Onsager's lower bound for Sn¹⁹⁺

Sn¹⁹⁺ (gallium-like tin) has 31 electrons and a fixed nucleus, with H = Σᵢ(−½∇ᵢ² − 50/rᵢ) + W (continuum, nonrelativistic, atomic units), where W sums 1/rᵢⱼ over 465 pairs. Bound its lowest energy E by replacing W with a one-electron potential.

Bounds are rounded outwards (lower ones down, upper ones up). Gaps and percentages come from the printed numbers.

The Hartree–Fock determinant [Ar] 3d¹⁰ 4s² 4p ²P° gives E ≤ −5875. Its repulsion, 1599, is a spherical Hartree energy of 1741 less X = 142 for exchange and self-interaction. Dropping W leaves hydrogenic shells with 2, 8, 18 and 3 electrons, so E ≥ −50²(2/2 + 8/8 + 18/18 + 3/32) ≥ −7735.

Smear each electron into a unit cloud ∝ exp(−|x − xᵢ|²/s²). By Newton's theorem two clouds repel by at most 1/rᵢⱼ, and the 31 clouds minus any screening charge σ have positive Coulomb energy, a square that we drop. If σ is a sum of Gaussians with charges q and radii a,

W ≥ Σᵢu(rᵢ) − D,  u(r) = Σq erf(r/√(a² + s²))/r − 1/(√(2π)s),  D = ΣΣqq′/√(π(a² + a′²)).

The electrons are now independent, so E is at least the sum of the 31 lowest levels of −½∇² − 50/r + u, less D. One Gaussian, with q = 27.6, a = 0.2 and s = 0.069, makes u = 27.6 erf(r/√0.044761)/r − 1/(0.069√(2π)) and D = 27.6²/(0.2√(2π)) ≤ 1519.50. Sturm counts bound the levels from below, per electron: 1s² −1109.88, 2s² −187.30, 2p⁶ −183.06, 3s² −54.72, 3p⁶ −50.90, 3d¹⁰ −41.90, 4s² −28.95, 4p −27.50, so E ≥ −4611.96 − 1519.50 ≥ −6132.

Mean radii run from 0.030 to 0.76, so let each electron take, at each r, the allowed s that makes u largest. Each row refits the parameters (the first four rows start from the later ones), and its gap is measured from −5875.

Gaussians in σ | total charge | allowed widths | E ≥ | gap | gap/X | seconds
1 | 27.6 | 0.069 | −6132 | 257 | 1.81 | 0.8
4 | 31 | 0.06 | −6092 | 217 | 1.53 | 0.8
4 | 31.03 | 0.038, 0.1 | −6036 | 161 | 1.13 | 0.8
4 | 30.9 | 0.031, 0.061, 0.13 | −6024 | 149 | 1.05 | 1
1 | 26.5 | all | −6083 | 208 | 1.46 | 0.5
2 | 29.8 | all | −6012 | 137 | 0.965 | 0.7
3 | 30.3 | all | −6008 | 133 | 0.937 | 2
4 | 31 | all | −6007 | 132 | 0.930 | 3

Of the first row's gap, more Gaussians alone remove 16%, free widths alone 19%, and both 49%.

With the single width 0.06, (q, a) = (1.1, 0.063), (6.2, 0.093), (17.8, 0.25), (5.9, 0.54) gives D ≤ 1612.88 and, per electron, the lower bounds 1s² −1091.90, 2s² −181.65, 2p⁶ −174.90, 3s² −52.68, 3p⁶ −48.92, 3d¹⁰ −40.66, 4s² −26.07, 4p −24.64, so E ≥ −4478.76 − 1612.88 ≥ −6092.

The last row's (q, a) = (1.7, 0.03), (6.2, 0.088), (16.7, 0.25), (6.4, 0.54) gives D ≤ 1691.17 (the unrounded sum of self-energies near 38.4, 174, 445, 30.3 and cross terms near 128, 127, 22.7, 441, 81.8, 203). At a few radii, with one term for each Gaussian and the smeared electron's self-energy last, adding the terms as rounded:

r | best s | u(r) | screened charge 50 − ru
0.02 | 0.022 | 47 + 76 + 75 + 13 − 18 = 193 | 46.1
0.05 | 0.031 | 30.6 + 68.4 + 73.8 + 13.3 − 12.9 = 173.2 | 41.3
0.1 | 0.046 | 16.8 + 52.4 + 70.5 + 13.2 − 8.7 = 144.2 | 35.6
0.2 | 0.077 | 8.5 + 30.5 + 60.2 + 12.7 − 5.2 = 106.7 | 28.7
0.5 | 0.18 | 3.40 + 12.39 + 32.67 + 10.06 − 2.22 = 56.30 | 21.9
1 | 0.42 | 1.70 + 6.19 + 16.64 + 6.15 − 0.95 = 29.73 | 20.3
2 | 0.91 | 0.85 + 3.09 + 8.33 + 3.18 − 0.44 = 15.01 | 20.0

Its lowest levels, beside those of the bare nucleus:

subshell | electrons | −50²/2n² | level ≥ | running sum
1s | 2 | −1250 | −1063.91 | −2127.82
2s | 2 | −313 | −176.60 | −2481.02
2p | 6 | −313 | −167.62 | −3486.74
3s | 2 | −139 | −50.04 | −3586.82
3p | 6 | −139 | −46.18 | −3863.90
3d | 10 | −139 | −38.87 | −4252.60
4s | 2 | −78.1 | −21.48 | −4295.56
4p | 1 | −78.1 | −19.98 | −4315.54

So E ≥ −4315.54 − 1691.17 ≥ −6007, and the gap of 132 is 2.2% of the upper bound's size and 8.3% of the repulsion. Deleting each Gaussian in turn, without refitting, costs 37, 208, 492 and 30.

Evaluating each step in the determinant splits the gap (uncertified):

source | first row | last row
smearing | 127.2 | 58.2
square: clouds about their spherical mean | 88.5 | 71.8
square: that mean minus σ | 32.9 | 0.4
the rest: orbital relaxation, mesh and rounding | 8.4 | 1.6

The hole energy, u minus the potential of σ, stands in for exchange. Per electron:

orbital | ⟨r⟩ | s there | exchange | hole energy | ratio
1s | 0.030 | 0.024 | −17.2 | −26.0 | 1.5
2s | 0.13 | 0.056 | −6.72 | −11.8 | 1.8
2p | 0.11 | 0.049 | −6.61 | −13.1 | 2.0
3s | 0.35 | 0.12 | −3.14 | −5.60 | 1.8
3p | 0.34 | 0.12 | −2.96 | −5.83 | 2.0
3d | 0.31 | 0.11 | −2.73 | −6.02 | 2.2
4s | 0.74 | 0.29 | −0.947 | −2.42 | 2.6
4p | 0.76 | 0.30 | −0.979 | −2.41 | 2.5

Summed over the determinant's electrons, hole energies overshoot exchange by 18, 49, 55 and 4.4 in shells n = 1, 2, 3 and 4. The gap is 6.8 times the 4p orbital's binding energy, 19.3, far too coarse for ionization energies.